Two-electron density-matrix bounds for borirene (C₂H₃B) with C1–C2 at 1.5 Å, (10e, 11o)

The model geometry is planar C2v, with these bond lengths in Å: C1–C2 1.35; each B–C 1.48; C1–H1, C2–H2 1.09; B–H3 1.19. Angle: H1–C1–B 158°. From there C1–C2 is set to 1.5 Å, with the other exactly given coordinates fixed. H is the Coulomb Hamiltonian of 10 electrons in the 11 natural orbitals of a ¹A₁ CASSCF/def2-SVP solution, with 5 inner orbitals (3 a₁, 2 b₂) kept full. This finite model is defined by its integrals in double precision, and its lower bounds say nothing about the continuum.

Orbitals (C2v labels; main atomic weights):
1 (a₁): σ(C–C, B–C, B–H); C 2p 35%, B 2s 31%, C 2s 21%
2 (a₁): σ(B–H3); B 2p 43%, H3 1s 37%
3 (b₂): mixed; B 2p 42%, C 2p 38%
4 (a₁): σ(C1–C2); C 2p 91%
5 (b₁): π(C–C, B–C); C 2p 77%, B 2p 22%
6 (a₂): π*(C1–C2); C 2p 99%
7 (b₂): mixed; C 2p 70%, B 2p 22%
8 (a₁): σ*(B–C, B–H); B 2s 55%, H3 1s 24%
9 (b₂): σ*(C–C, B–C); C 2s 44%, B 2p 33%
10 (b₁): π*(B–C); B 2p 74%, C 2p 22%
11 (a₁): σ*(B–C, B–H); B 2p 45%, H3 1s 25%

The determinant Φ with occupations |22222000000⟩ lies at −102.0046 hartree. E is H's lowest singlet eigenvalue, in millihartree (mEh) from there, and −E will be called the correlation energy. How closely does each positivity condition bound E, and what does it forbid?

Energy bounds are rounded outwards (lower ones down, upper ones up). The gaps and percentages that follow come from the printed numbers, and are rounded down where marked ≥.

⟨H⟩ is linear in the one- and two-electron density matrices (the moments), so its minimum under conditions that every state obeys is a lower bound, here certified in interval arithmetic. The minimizing moments are called the optimum. With annihilators a, occupations n = a†a and their total N, ⟨B†B⟩ ≥ 0 for any linear combination B of monomials aa (D), a†a† (Q) or a†a (G). For aaa (T1) or a†aa (T2), the three-electron terms cancel in ⟨B†B + BB†⟩ ≥ 0. The moments are spin-invariant, and obey the sum rules ⟨X(N − 10)⟩ = ⟨XS_z⟩ = 0 for X = 1 or a†a. So the 10 electrons form 15 singlet and 30 triplet pairs, and the 12 holes 21 and 45. The 1,075 distinct moments fill blocks of these sizes.
operators | A₁ | A₂ | B₁ | B₂
D, Q, spin 0 | 25 | 11 | 13 | 17
D, Q, spin 1 | 14 | 11 | 13 | 17
G, spin 0 | 39 | 22 | 26 | 34
G, spin 1 | 39 | 22 | 26 | 34
T1, spin 1/2 | 122 | 98 | 102 | 118
T1, spin 3/2 | 36 | 44 | 41 | 44
T2, spin 1/2 | 371 | 295 | 308 | 357
T2, spin 3/2 | 158 | 142 | 143 | 162

H couples Φ by V = 125 mEh to a function with occupations |22220200000⟩ that lies Δ = 677 above it, so those two alone reach about Δ/2 − √(V² + Δ²/4) = −22. Full CI (15,492 ¹A₁ functions) gives a state Ψ with the leading weights |22222000000⟩ 0.916, |22220200000⟩ 0.017, |22211110000⟩ 0.011, |22202020000⟩ 0.0049, |22121000110⟩ 0.0031, |22220000020⟩ 0.0029 and occupations 1.984, 1.980, 1.971, 1.964, 1.927, 0.060, 0.036, 0.024, 0.023, 0.018, 0.013. Ψ proves E ≤ −135.184 and is numerically exact, so a lower bound's gap to that is its own slack. Among cheaper upper bounds, CISD (142 functions) gives −124.5, CISDT (898 functions) gives −127.2 and CISDTQ (3,478 functions) gives −134.78.

In the ladder, Pauli caps each spin orbital at one electron. An eigenvalue is the least value of a condition's mean square over B with coefficients of norm 1, and the last column has those below −10⁻⁵ of the next two conditions, at each optimum.
conditions | E ≥ | gap | gap over −E | seconds | eigenvalues
D | −6860 | 6724.816 | 4975% | 0.4 | Q −4.0, G −20
D+Pauli | −4666 | 4530.816 | 3352% | 0.5 | Q −1.0, G −7.4
DQ | −1966 | 1830.816 | 1354% | 0.6 | G −3.9, T1 −0.50
DG | −171.4 | 36.216 | 27% | 0.7 | Q −0.046, T1 −0.046
DQG | −164.9 | 29.716 | 22% | 0.8 | T1 −0.014, T2 −0.021
DQG+T1 | −148.00 | 12.816 | 9.5% | 2.0 | T2 −0.0066
DQG+T2 | −136.204 | 1.020 | 0.75% | 19 | –
DQG+T1+T2 | −136.204 | 1.020 | 0.75% | 19 | –

D alone lets orbital 2 [σ(B–H3)] hold 4.69 electrons, and Pauli closes 33% of the D gap.

The D+Pauli optimum violates Q, for example on orbitals 2 [σ(B–H3)] and 3 [mixed]. For B = a†₂↑a†₃↓, B†B = (1−n₂↑)(1−n₃↓) = 1 − n₂↑ − n₃↓ + n₂↑n₃↓ has the mean 0.001 in Ψ, but −0.928 in that optimum. In all, Q closes 60% of the D+Pauli gap. Imposing this inequality alone gives E ≥ −4529, or 5.1% of the gain from Q. All of Q on these 2 orbitals gives E ≥ −4498, or 6.2% of that gain.

The DQ optimum violates G, for example on orbitals 5 [π(C–C, B–C)], 7 [mixed], 9 [σ*(C–C, B–C)] and 10 [π*(B–C)]. Take B₁ = a†₁₀↓a₇↓ and B₂ = a†₅↑a₉↑.
rounded mean of | Ψ | DQ
B₁†B₁ = n₇↓(1−n₁₀↓) = n₇↓ − n₇↓n₁₀↓ | 0.017 | −0.010
B₂†B₂ = (1−n₅↑)n₉↑ = n₉↑ − n₅↑n₉↑ | 0.002 | −0.070
B₁†B₂ = a†₇↓a₁₀↓a†₅↑a₉↑ = a†₅↑a†₇↓a₁₀↓a₉↑ | 0.000 | −0.719
The last column's −0.070 for B₂ is already impossible, and the cross term makes it worse. For B = B₁ + B₂, ⟨B†B⟩ = −0.010 − 0.070 − 2×0.719 = −1.518, against 0.019 in Ψ. In all, G closes 98% of the DQ gap. Imposing this 2×2 block alone gives E ≥ −1962, or 0.2% of the gain from G. All of G on these 4 orbitals gives E ≥ −1958, or 0.4% of that gain.

The DG optimum violates Q, for example on orbitals 3 [mixed], 5 [π(C–C, B–C)] and 6 [π*(C1–C2)]. Take B₁ = a†₆↑a†₆↓, B₂ = a†₅↑a†₅↓ and B₃ = a†₃↑a†₃↓.
rounded mean of | Ψ | DG
B₁†B₁ = (1−n₆↑)(1−n₆↓) = 1 − n₆↑ − n₆↓ + n₆↑n₆↓ | 0.960 | 0.955
B₂†B₂ = (1−n₅↑)(1−n₅↓) = 1 − n₅↑ − n₅↓ + n₅↑n₅↓ | 0.023 | 0.025
B₃†B₃ = (1−n₃↑)(1−n₃↓) = 1 − n₃↑ − n₃↓ + n₃↑n₃↓ | 0.006 | 0.008
B₁†B₂ = a₆↓a₆↑a†₅↑a†₅↓ = a†₅↑a†₅↓a₆↓a₆↑ | −0.131 | −0.148
B₁†B₃ = a₆↓a₆↑a†₃↑a†₃↓ = a†₃↑a†₃↓a₆↓a₆↑ | −0.030 | −0.081
B₂†B₃ = a₅↓a₅↑a†₃↑a†₃↓ = a†₃↑a†₃↓a₅↓a₅↑ | 0.005 | −0.006
For B = B₁ + 3B₂ + 3B₃, the last column gives ⟨B†B⟩ = 0.955 + 9×0.025 + 9×0.008 − 6×0.148 − 6×0.081 − 18×0.006 = −0.230, against 0.345 in Ψ. In all, Q closes 18% of the DG gap. Imposing this 3×3 block alone gives E ≥ −171.0, or 6.2% of the gain from Q. All of Q on these 3 orbitals gives E ≥ −171.0, or 6.2% of that gain.

The DQG optimum violates T1, for example on orbitals 5 [π(C–C, B–C)], 6 [π*(C1–C2)] and 10 [π*(B–C)]. Take B₁ = a₁₀↑a₆↓a₆↑ and B₂ = a₁₀↑a₅↓a₅↑ (braces are anticommutators).
rounded mean of | Ψ | DQG
{B₁†, B₁} = n₆↑n₆↓n₁₀↑ + (1−n₆↑)(1−n₆↓)(1−n₁₀↑) = 1 − n₆↑ − n₆↓ − n₁₀↑ + n₆↑n₆↓ + n₆↑n₁₀↑ + n₆↓n₁₀↑ | 0.951 | 0.956
{B₂†, B₂} = n₅↑n₅↓n₁₀↑ + (1−n₅↑)(1−n₅↓)(1−n₁₀↑) | 0.020 | 0.015
{B₁†, B₂} = [n₁₀↑ + (1−n₁₀↑)]a†₆↑a†₆↓a₅↓a₅↑ = a†₆↑a†₆↓a₅↓a₅↑ | −0.131 | −0.140
In the last column the cross term's size exceeds the Cauchy–Schwarz limit √(0.956×0.015) = 0.120. For B = B₁ + 6B₂, ⟨B†B + BB†⟩ = 0.956 + 36×0.015 − 12×0.140 = −0.184, against 0.099 in Ψ. In all, T1 closes 57% of the DQG gap. Imposing this 2×2 block alone gains next to nothing. All of T1 on these 3 orbitals gives E ≥ −164.7, or 1.2% of the gain from T1.

The DQG optimum violates T2, for example on orbitals 5 [π(C–C, B–C)], 6 [π*(C1–C2)], 7 [mixed] and 9 [σ*(C–C, B–C)]. Take B₁ = a†₇↑a₆↑a₅↑ and B₂ = a†₉↑a₆↑a₅↑.
rounded mean of | Ψ | DQG
{B₁†, B₁} = n₅↑n₆↑(1−n₇↑) + (1−n₅↑)(1−n₆↑)n₇↑ = n₇↑ + n₅↑n₆↑ − n₅↑n₇↑ − n₆↑n₇↑ | 0.0035 | 0.0005
{B₂†, B₂} = n₅↑n₆↑(1−n₉↑) + (1−n₅↑)(1−n₆↑)n₉↑ | 0.0038 | 0.0000
{B₁†, B₂} = −[n₅↑n₆↑ − (1−n₅↑)(1−n₆↑)]a†₉↑a₇↑ = (1 − n₅↑ − n₆↑)a†₉↑a₇↑ | 0.0002 | −0.0033
In the last column B₂ has a mean square of about zero, which by Cauchy–Schwarz leaves no room for such a cross term. For B = B₁ + B₂, ⟨B†B + BB†⟩ = 0.0005 + 0.0000 − 2×0.0033 = −0.0061, against 0.0077 in Ψ. In all, T2 closes 97% of the DQG gap. Imposing this 2×2 block alone gains next to nothing. All of T2 on these 4 orbitals gains next to nothing.

T2 closes 92% of the DQG+T1 gap. Its eigenvalue −0.0066 at that optimum belongs to B = 0.46 n₆↑a₅↑ − 0.33 n₁₀↑a₅↑ + 0.28 n₆↓a₅↑ − 0.23 a†₁₀↓a₆↓a₆↑ − 0.21 n₁₀↓a₅↑ + …

The optima's moments, here and above, are uncertified. In this selection, n with no arrow counts both spins, and S is an orbital's spin.
rounded mean of | Ψ | DQG+T1+T2 | DQG+T1 | DQG | DQ
n₁ | 1.984 | 1.984 | 1.981 | 1.976 | 0.993
n₂ | 1.980 | 1.980 | 1.975 | 1.972 | 0.995
n₃ | 1.971 | 1.970 | 1.961 | 1.956 | 1.000
n₄ | 1.964 | 1.963 | 1.952 | 1.950 | 0.999
n₅ | 1.927 | 1.925 | 1.923 | 1.915 | 1.000
n₆ | 0.060 | 0.062 | 0.076 | 0.073 | 1.000
n₇ | 0.036 | 0.037 | 0.040 | 0.043 | 0.998
n₈ | 0.024 | 0.025 | 0.028 | 0.032 | 0.999
n₉ | 0.023 | 0.024 | 0.025 | 0.029 | 0.996
n₁₀ | 0.018 | 0.019 | 0.024 | 0.035 | 0.994
n₁₁ | 0.013 | 0.013 | 0.014 | 0.016 | 0.028
a†₆↑a†₆↓a₅↓a₅↑ | −0.131 | −0.131 | −0.136 | −0.140 | −0.003
a†₇↑a†₇↓a₄↓a₄↑ | −0.073 | −0.074 | −0.082 | −0.085 | −0.219
a†₁₀↑a†₁₀↓a₅↓a₅↑ | −0.054 | −0.054 | −0.058 | −0.071 | 0.002
S₅·S₆ | −0.012 | −0.011 | −0.010 | −0.011 | 0.015
S₄·S₇ | −0.010 | −0.010 | −0.010 | −0.011 | 0.206

So −136.204 ≤ E ≤ −135.184. CISD provably holds at least 124.5/164.9 ≥ 75.5% of the correlation energy by DQG, and 124.5/136.204 ≥ 91.4% by DQG+T1+T2.